Casimir bounds for spins 5/2 on a trivalent cage of 4 triangles, 3 pentagons and 3 heptagons

All 16 sites have spin s = 5/2. H = Σ J Sᵢ·Sⱼ over 24 bonds:
J = 1 on the path 1–2–…–16, 1–3, 1–6, 2–11, 4–14, 5–16, 7–9, 8–16, 10–12, 13–15
Bound E₀, the lowest of its 2.8×10¹² energies, by splitting H into solvable pieces.

Bounds, including those in the coupled state's steps, are rounded outwards (lower ones down, upper ones up). Gaps, the slack and its shares come from the printed numbers.

If H is a sum of pieces, E₀ is at least the sum of their lowest eigenvalues. S(A) sums the spins on the sites A, so S(A)² = Σ s(s+1) + 2Σ Sᵢ·Sⱼ. Two such spins of sizes a and b, coupled to c (written a ⊗ b → c), have S(A)·S(B) = [c(c+1) − a(a+1) − b(b+1)]/2. Images are under the 6 symmetries generated by (1 3)(4 6)(7 14)(8 15)(9 13)(10 12) and (1 7)(2 9)(3 8)(4 16)(10 11)(14 15).

Minimizing each bond, E₀ ≥ −24×(5/2)×(5/2 + 1) = −210. That would need S₁·S(2,3,6) = −3×8.75 = −26.25, below its minimum −21.25.

A star is a site with some of its neighbours. A linear program shares the couplings among stars:
  0.5 S₁·S(2,3,6) ≥ −0.5×(5/2)×(15/2 + 1) = −10.625 [6 images]
  0.5 S₂·S(1,3,11) ≥ −0.5×(5/2)×(15/2 + 1) = −10.625; likewise S₉·S(7,8,10) and S₁₃·S(12,14,15)
  0.5 S₄·S(3,5,14) ≥ −0.5×(5/2)×(15/2 + 1) = −10.625; likewise S₆·S(1,5,7) and S₁₆·S(5,8,15)
  0.5 S₅·S(4,6,16) ≥ −0.5×(5/2)×(15/2 + 1) = −10.625
  0.5 S₁₀·S(9,11,12) ≥ −0.5×(5/2)×(15/2 + 1) = −10.625; likewise S₁₁·S(2,10,12) and S₁₂·S(10,11,13)
Pairs in several pieces get their full J: 2×0.5 = 1 on 1–2, 1–3, 1–6, 2–11, 4–5, 10–11 (and pairs equivalent by symmetry). So E₀ ≥ −6×10.625 − 3×10.625 − 3×10.625 − 10.625 − 3×10.625 = −170. No weights do better: ⟨Sᵢ·Sⱼ⟩ = −6.25 on 1–2, 2–3, 7–9, 8–9, 10–11, 10–12, 11–12, 13–14, 13–15; −95/12 on 1–3, 7–8, 14–15; −85/12 on 1–6, 3–4, 4–5, 4–14, 5–6, 5–16, 6–7, 8–16, 15–16; −8.75 on 2–11, 9–10, 12–13 obeys all such inequalities at this energy. But it makes S(1,2,3)² = 26.25 + 2×(−2×6.25 − 95/12) = −175/12, below its minimum 0.75.

Adding triangles:
  S₄·S(3,5,14) ≥ −(5/2)×(15/2 + 1) = −21.25; likewise S₆·S(1,5,7) and S₁₆·S(5,8,15)
  0.5 S(1,2,3)² ≥ 0.5×(1/2)×(3/2) = 0.375; likewise S(7,8,9)² and S(13,14,15)²
  0.5 S(10,11,12)² ≥ 0.5×(1/2)×(3/2) = 0.375
  S₂·S₁₁ ≥ −(5/2)×(5/2 + 1) = −8.75; likewise S₉·S₁₀ and S₁₂·S₁₃
Subtract the squares' s(s+1) terms, 6×8.75 = 52.5. So E₀ ≥ −3×21.25 + 3×0.375 + 0.375 − 3×8.75 − 52.5 = −141.

Any state's mean energy bounds E₀ from above. A collinear state with 2, 4, 6, 8, 9, 12, 15 down frustrates 1–3, 5–16, 8–9, 10–11, 13–14 and gives −19×6.25 + 5×6.25 = −87.5. In a coupled state Sᵢ acts as gᵢS(A) (projection theorem), with g = 1 at first. Joining A to B adds the energy K times the product S(A)·S(B), where K = Σ J gᵢgⱼ over the bonds between them:
  Align S(1,5,7) to 15/2: g = 1/3.
  Align S(2,10) to 5: g = 1/2.
  Align S(3,9,16) to 15/2: g = 1/3.
  Align S(4,15) to 5: g = 1/2.
  S(4,15) with S₁₄, 5 ⊗ 5/2 → 5/2: product (8.75 − 30 − 8.75)/2 = −15, K = 2×1×(1/2) = 1, energy −15; g scales by (30 − 15)/8.75 = 12/7 and −5/7.
  S₁₂ with S₁₃, 5/2 ⊗ 5/2 → 0: product (0 − 8.75 − 8.75)/2 = −8.75, K = 1, energy −8.75.
  S(2,10) with S₁₁, 5 ⊗ 5/2 → 5/2: product (8.75 − 30 − 8.75)/2 = −15, K = 2×1×(1/2) = 1, energy −15; g scales by (30 − 15)/8.75 = 12/7 and −5/7.
  S(4,14,15) with S₈, 5/2 ⊗ 5/2 → 5: product (30 − 8.75 − 8.75)/2 = 6.25, K = 0, energy 0; g scales by 1/2 and 1/2.
  S(2,10,11) with S(4,8,14,15), 5/2 ⊗ 5 → 15/2: product (63.75 − 8.75 − 30)/2 = 12.5, K = 0, energy 0; g scales by (8.75 + 12.5)/63.75 = 1/3 and 2/3.
  S(1,5,7) with S₆, 15/2 ⊗ 5/2 → 5: product (30 − 63.75 − 8.75)/2 = −21.25, K = 3×1×(1/3) = 1, energy −21.25; g scales by (63.75 − 21.25)/30 = 17/12 and −5/12.
  S(1,5,6,7) with S(2,4,8,10,11,14,15), 5 ⊗ 15/2 → 17/2: product (80.75 − 30 − 63.75)/2 = −6.5, K = 2×1×(2/7)×(17/36) + 1×(1/3)×(17/36) = 323/756, energy < −2.777; g scales by (30 − 6.5)/80.75 = 94/323 and 229/323.
  S(1,2,4…8,10,11,14,15) with S(3,9,16), 17/2 ⊗ 15/2 → 1: product (2 − 80.75 − 63.75)/2 = −71.25, K = 3×1×(47/342)×(1/3) + 4×1×(458/2261)×(1/3) + 2×1×(229/969)×(1/3) > 0.56506, energy < −40.260.
So E₀ ≤ −2×15 − 8.75 − 21.25 − 2.777 − 40.260 < −103.03, with S = 1 carried by S(1…11,14,15,16).

method | certified E₀ | relative gap to −116.34
24 bonds | ≥ −210.00 | 81%
+ 64 stars | ≥ −170.00 | 46%
+ 4 triangles | ≥ −141.00 | 21%
+ mixtures of S(A)², S(B)², S(A)·S(B) on pairs, ≤ 6 connected sites, stars or bicliques (0.3 s) | ≥ −131.14 | 13%
SDP, ⟨O†O⟩ ≥ 0 for O linear in the spins (26 moments, <0.1 s) | ≥ −142.48 | 22%
SDP, O quadratic (1302 moments, 3 s) | ≥ −120.64 | 3.7%
collinear | ≤ −87.50 | 25%
coupled | ≤ −103.03 | 11%
matrix-product state (80 multiplets kept, S = 0, 6 s) | ≤ −116.34 | 0

Uncertified ⟨Sᵢ·Sⱼ⟩, averaged over images, in the matrix-product state (coupled state in brackets): −4.01 (−2.43) on 1–2, −2.96 (−3.93) on 1–3, −6.30 (−6.15) on 1–6, −6.51 (−7.02) on 2–11, −5.02 (−3.74) on 4–5, −3.67 (−2.50) on 10–11. The last split's slack, −116.34 + 141 = 24.66, divides among its pieces by how far their means in that state (from unrounded correlations) exceed their minima:
piece | mean | minimum | share with images
S₄·S(3,5,14) | −17.63 | −21.25 | 44%
S₂·S₁₁ | −6.5 | −8.75 | 27%
0.5 S(1,2,3)² | 2.15 | 0.375 | 22%
0.5 S(10,11,12)² | 2.1 | 0.375 | 7%